Density-matrix bounds for KNH₂ as the K–N bond stretches, (4e, 6o)

The model geometry is planar C2v, with these bond lengths in Å: K–N 2.37; each N–H 1.03. Angle: H1–N–H2 102°. From there K–N is set to r = 2, 2.37, 2.8, 3.4, 4 and 4.7 Å, the pieces moving rigidly. At each point H is the Coulomb Hamiltonian of 4 electrons in the 6 natural orbitals of a ¹A₁ CASSCF/def2-SVP solution, with 12 inner orbitals (7 a₁, 2 b₁, 3 b₂) kept full. This finite model is defined by its integrals in double precision, and its lower bounds say nothing about the continuum.

Orbitals at 2.37 Å (C2v labels; main atomic weights; outer means beyond the valence shells):
1 (b₁): N 2pπ
2 (a₁): on N; N 2p 56%, N 2s 37%
3 (b₁): outer N p
4 (a₁): outer
5 (b₂): σ*(N–H); H 1s 43%, N 2p 35%, non-valence 22%
6 (a₁): partly outer N d

E(r) is H's lowest singlet eigenvalue, in millihartree (mEh) from −654.610 hartree. The correlation energy will mean its depth below the restricted Hartree–Fock solution of H that is reached from Φ, the closed-shell determinant of these orbitals with most weight in that state. How do the lower bounds hold up along this path, and do MP2 or coupled cluster fall below them?

Energy bounds are rounded outwards (lower ones down, upper ones up), and MP2, CCSD and CCSD(T) energies towards E. The bounds' gaps, and the percentages that follow, come from the printed numbers.

⟨H⟩ is linear in the one- and two-electron density matrices (the moments), so its minimum under conditions that every state obeys is a lower bound, here certified in interval arithmetic. The minimizing moments are called the optimum. With annihilators a, occupations n = a†a and their total N, ⟨B†B⟩ ≥ 0 for any linear combination B of monomials aa (D), a†a† (Q) or a†a (G). For aaa (T1) or a†aa (T2), the three-electron terms cancel in ⟨B†B + BB†⟩ ≥ 0. The moments are spin-invariant, and obey the sum rules ⟨X(N − 4)⟩ = ⟨XS_z⟩ = 0 for X = 1 or a†a.

Full CI gives the trial state Ψ (¹A₁), which is numerically exact, so the gaps below are the lower bounds' own slack.
r | natural occupations | weight of Φ | correlation energy | E ≤
2 Å | 1.98 1.98 0.02 0.02 0.01 0.00 | 0.98 | 51.2 | −9.504
2.37 Å | 1.97 1.97 0.02 0.02 0.00 0.00 | 0.97 | 53.2 | −53.363
2.8 Å | 1.97 1.97 0.03 0.02 0.00 0.00 | 0.97 | 55.4 | −42.396
3.4 Å | 1.97 1.97 0.03 0.02 0.00 0.00 | 0.97 | 56.6 | −7.261
4 Å | 1.98 1.96 0.03 0.02 0.00 0.00 | 0.97 | 56.2 | 26.404
4.7 Å | 1.98 1.96 0.03 0.02 0.00 0.00 | 0.97 | 55.3 | 58.488

Lower bounds, with each gap as a share of the correlation energy:
r | DQ | DQG | DQG+T1 | DQG+T1+T2
2 Å | −102.3 (181%) | −11.81 (4.5%) | −11.036 (3.0%) | −9.576 (0.14%)
2.37 Å | −151.4 (184%) | −55.87 (4.7%) | −55.061 (3.2%) | −53.455 (0.17%)
2.8 Å | −146.9 (189%) | −45.00 (4.7%) | −44.151 (3.2%) | −42.509 (0.20%)
3.4 Å | −114.1 (189%) | −9.88 (4.6%) | −8.956 (3.0%) | −7.365 (0.18%)
4 Å | −77.5 (185%) | 23.86 (4.5%) | 24.803 (2.8%) | 26.323 (0.14%)
4.7 Å | −41.4 (181%) | 56.02 (4.5%) | 56.956 (2.8%) | 58.423 (0.12%)
mean seconds | 0.02 | 0.04 | 0.06 | 0.2

Next is the DQG optimum, uncertified. An eigenvalue is the least value of a condition's mean square over B with coefficients of norm 1 (– if above −10⁻⁵).
r | DQG gap | largest difference from Ψ's occupations | T1 eigenvalue | T2 eigenvalue | gap closed by T1
2 Å | 2.306 | 0.0034 | −0.0018 | −0.0032 | 34%
2.37 Å | 2.507 | 0.0038 | −0.0020 | −0.0037 | 32%
2.8 Å | 2.604 | 0.0041 | −0.0023 | −0.0042 | 33%
3.4 Å | 2.619 | 0.0040 | −0.0024 | −0.0043 | 35%
4 Å | 2.544 | 0.0037 | −0.0022 | −0.0040 | 37%
4.7 Å | 2.468 | 0.0034 | −0.0020 | −0.0037 | 38%

At 2.37 Å, Ψ has the leading weights |220000⟩ 0.974, |111100⟩ 0.0091, |022000⟩ 0.0065 (digits are occupations of that point's natural orbitals, in order). The DQG optimum violates T2, for example on orbitals 1 [N 2pπ], 2 [on N], 3 [outer N p], 4 [outer] and 5 [σ*(N–H)]. Take B₁ = a†₁↓a₅↓a₄↑ and B₂ = a†₃↓a₅↓a₂↑ (braces are anticommutators).
rounded mean of | Ψ | DQG
{B₁†, B₁} = (1−n₁↓)n₄↑n₅↓ + n₁↓(1−n₄↑)(1−n₅↓) = n₁↓ − n₁↓n₄↑ − n₁↓n₅↓ + n₄↑n₅↓ | 0.9779 | 0.9784
{B₂†, B₂} = n₂↑(1−n₃↓)n₅↓ + (1−n₂↑)n₃↓(1−n₅↓) | 0.0035 | 0.0028
{B₁†, B₂} = −[n₅↓ + (1−n₅↓)]a†₃↓a†₄↑a₂↑a₁↓ = −a†₃↓a†₄↑a₂↑a₁↓ | −0.0542 | −0.0585
In the last column the cross term's size exceeds the Cauchy–Schwarz limit √(0.9784×0.0028) = 0.0523. For B = B₁ + 13B₂, ⟨B†B + BB†⟩ = 0.9784 + 169×0.0028 − 26×0.0585 = −0.0694, against 0.1602 in Ψ. Alone, this 2×2 block gives E ≥ −55.78, closing 3.6% of the gap.

That optimum also violates T1, for example on orbitals 1 [N 2pπ], 2 [on N], 3 [outer N p], 4 [outer] and 6 [partly outer N d]. Take B₁ = a₆↓a₆↑a₁↑, B₂ = a₄↑a₃↑a₂↓ and B₃ = a₃↓a₃↑a₁↑, with {B₁†, B₂} = 0.
rounded mean of | Ψ | DQG
{B₁†, B₁} = n₁↑n₆↑n₆↓ + (1−n₁↑)(1−n₆↑)(1−n₆↓) = 1 − n₁↑ − n₆↑ − n₆↓ + n₁↑n₆↑ + n₁↑n₆↓ + n₆↑n₆↓ | 0.0116 | 0.0131
{B₂†, B₂} = n₂↓n₃↑n₄↑ + (1−n₂↓)(1−n₃↑)(1−n₄↑) | 0.0053 | 0.0029
{B₃†, B₃} = n₁↑n₃↑n₃↓ + (1−n₁↑)(1−n₃↑)(1−n₃↓) | 0.0018 | 0.0008
{B₁†, B₃} = [n₁↑ + (1−n₁↑)]a†₆↑a†₆↓a₃↓a₃↑ = a†₆↑a†₆↓a₃↓a₃↑ | 0.0031 | 0.0035
{B₂†, B₃} = [n₃↑ + (1−n₃↑)]a†₂↓a†₄↑a₃↓a₁↑ = a†₂↓a†₄↑a₃↓a₁↑ | −0.0011 | −0.0015
For B = B₁ − B₂ − 3B₃, the last column gives ⟨B†B + BB†⟩ = 0.0131 + 0.0029 + 9×0.0008 − 6×0.0035 − 6×0.0015 = −0.0068, against 0.0079 in Ψ. Alone, this 3×3 block gives E ≥ −55.82, closing 2.0% of the gap.

At 3.4 Å, where the DQG gap is largest in mEh, Ψ has the leading weights |220000⟩ 0.970, |111100⟩ 0.011, |202000⟩ 0.0088. The DQG optimum violates T2, for example on orbitals 1 [N 2pπ], 2 [on N], 3 [partly outer] and 4 [outer N p]. Take B₁ = a†₂↓a₂↑a₁↑ and B₂ = a†₄↓a₃↑a₂↑.
rounded mean of | Ψ | DQG
{B₁†, B₁} = n₁↑n₂↑(1−n₂↓) + (1−n₁↑)(1−n₂↑)n₂↓ = n₂↓ + n₁↑n₂↑ − n₁↑n₂↓ − n₂↑n₂↓ | 0.0029 | 0.0019
{B₂†, B₂} = n₂↑n₃↑(1−n₄↓) + (1−n₂↑)(1−n₃↑)n₄↓ | 0.0007 | 0.0003
{B₁†, B₂} = −[n₂↑ + (1−n₂↑)]a†₁↑a†₄↓a₃↑a₂↓ = −a†₁↑a†₄↓a₃↑a₂↓ | 0.0012 | 0.0017
In the last column the cross term's size exceeds the Cauchy–Schwarz limit √(0.0019×0.0003) = 0.0008. For B = B₁ − B₂, ⟨B†B + BB†⟩ = 0.0019 + 0.0003 − 2×0.0017 = −0.0012, against 0.0012 in Ψ. Alone, this 2×2 block gives E ≥ −9.77, closing 4.2% of the gap.

That optimum also violates T1, for example on orbitals 2 [on N], 3 [partly outer] and 5 [σ*(N–H)]. Take B₁ = a₅↓a₅↑a₂↑ and B₂ = a₃↓a₃↑a₂↑.
rounded mean of | Ψ | DQG
{B₁†, B₁} = n₂↑n₅↑n₅↓ + (1−n₂↑)(1−n₅↑)(1−n₅↓) = 1 − n₂↑ − n₅↑ − n₅↓ + n₂↑n₅↑ + n₂↑n₅↓ + n₅↑n₅↓ | 0.0152 | 0.0156
{B₂†, B₂} = n₂↑n₃↑n₃↓ + (1−n₂↑)(1−n₃↑)(1−n₃↓) | 0.0032 | 0.0009
{B₁†, B₂} = [n₂↑ + (1−n₂↑)]a†₅↑a†₅↓a₃↓a₃↑ = a†₅↑a†₅↓a₃↓a₃↑ | 0.0045 | 0.0050
In the last column the cross term's size exceeds the Cauchy–Schwarz limit √(0.0156×0.0009) = 0.0037. For B = B₁ − 3B₂, ⟨B†B + BB†⟩ = 0.0156 + 9×0.0009 − 6×0.0050 = −0.0063, against 0.0170 in Ψ. Alone, this 2×2 block gives E ≥ −9.85, closing 1.1% of the gap.

At 4.7 Å, Ψ has the leading weights |220000⟩ 0.971, |202000⟩ 0.010, |111100⟩ 0.0091. The DQG optimum violates T2, for example on orbitals 1 [N 2pπ], 2 [on N], 3 [partly outer], 4 [outer N p] and 5 [σ*(N–H)]. Take B₁ = a†₅↑a₂↑a₁↑, B₂ = a†₃↓a₅↓a₄↑ and B₃ = a†₅↑a₄↑a₃↑, with {B₁†, B₂} = 0.
rounded mean of | Ψ | DQG
{B₁†, B₁} = n₁↑n₂↑(1−n₅↑) + (1−n₁↑)(1−n₂↑)n₅↑ = n₅↑ + n₁↑n₂↑ − n₁↑n₅↑ − n₂↑n₅↑ | 0.9724 | 0.9742
{B₂†, B₂} = (1−n₃↓)n₄↑n₅↓ + n₃↓(1−n₄↑)(1−n₅↓) | 0.0120 | 0.0128
{B₃†, B₃} = n₃↑n₄↑(1−n₅↑) + (1−n₃↑)(1−n₄↑)n₅↑ | 0.0038 | 0.0020
{B₁†, B₃} = [(1−n₅↑) + n₅↑]a†₁↑a†₂↑a₄↑a₃↑ = a†₁↑a†₂↑a₄↑a₃↑ | 0.0351 | 0.0309
{B₂†, B₃} = −[n₄↑ + (1−n₄↑)]a†₅↑a†₅↓a₃↓a₃↑ = −a†₅↑a†₅↓a₃↓a₃↑ | −0.0051 | −0.0055
For B = B₁ − 7B₂ − 19B₃, the last column gives ⟨B†B + BB†⟩ = 0.9742 + 49×0.0128 + 361×0.0020 − 38×0.0309 − 266×0.0055 = −0.3138, against 0.2418 in Ψ. Alone, this 3×3 block, the better of two tried, gives E ≥ 56.09, closing 2.8% of the gap.

MP2, CCSD (iterated from the CISD amplitudes) and CCSD(T) are floating-point values for the same H, on the restricted Hartree–Fock solution that Φ relaxes to.
r | HOMO–LUMO gap (hartree) | MP2 | CCSD | CCSD(T)
2 Å | 1.13 | 0.0 | −9.370 | −9.428
2.37 Å | 1.07 | −43.3 | −53.203 | −53.272
2.8 Å | 0.98 | −32.0 | −42.200 | −42.284
3.4 Å | 0.88 | 3.2 | −7.04 | −7.138
4 Å | 0.84 | 36.7 | 26.61 | 26.520
4.7 Å | 0.82 | 68.4 | 58.678 | 58.593
All the values shown lie above the upper bounds, and so above E.

One point's lower bound and another's upper bound enclose E(4.7 Å) − E(2.37 Å), which the trial energies put at 111.851.
conditions | at least | at most | width over that
DQG | 56.02 − (−53.363) = 109.383 | 58.488 − (−55.87) = 114.358 | 4.4%
DQG+T1 | 56.956 − (−53.363) = 110.319 | 58.488 − (−55.061) = 113.549 | 2.9%
DQG+T1+T2 | 58.423 − (−53.363) = 111.786 | 58.488 − (−53.455) = 111.943 | 0.14%
DQG proves that 2.37 Å is the lowest of these points in this orbital space, whereas DQ cannot rule out 2 Å, 2.8 Å, 3.4 Å or 4 Å.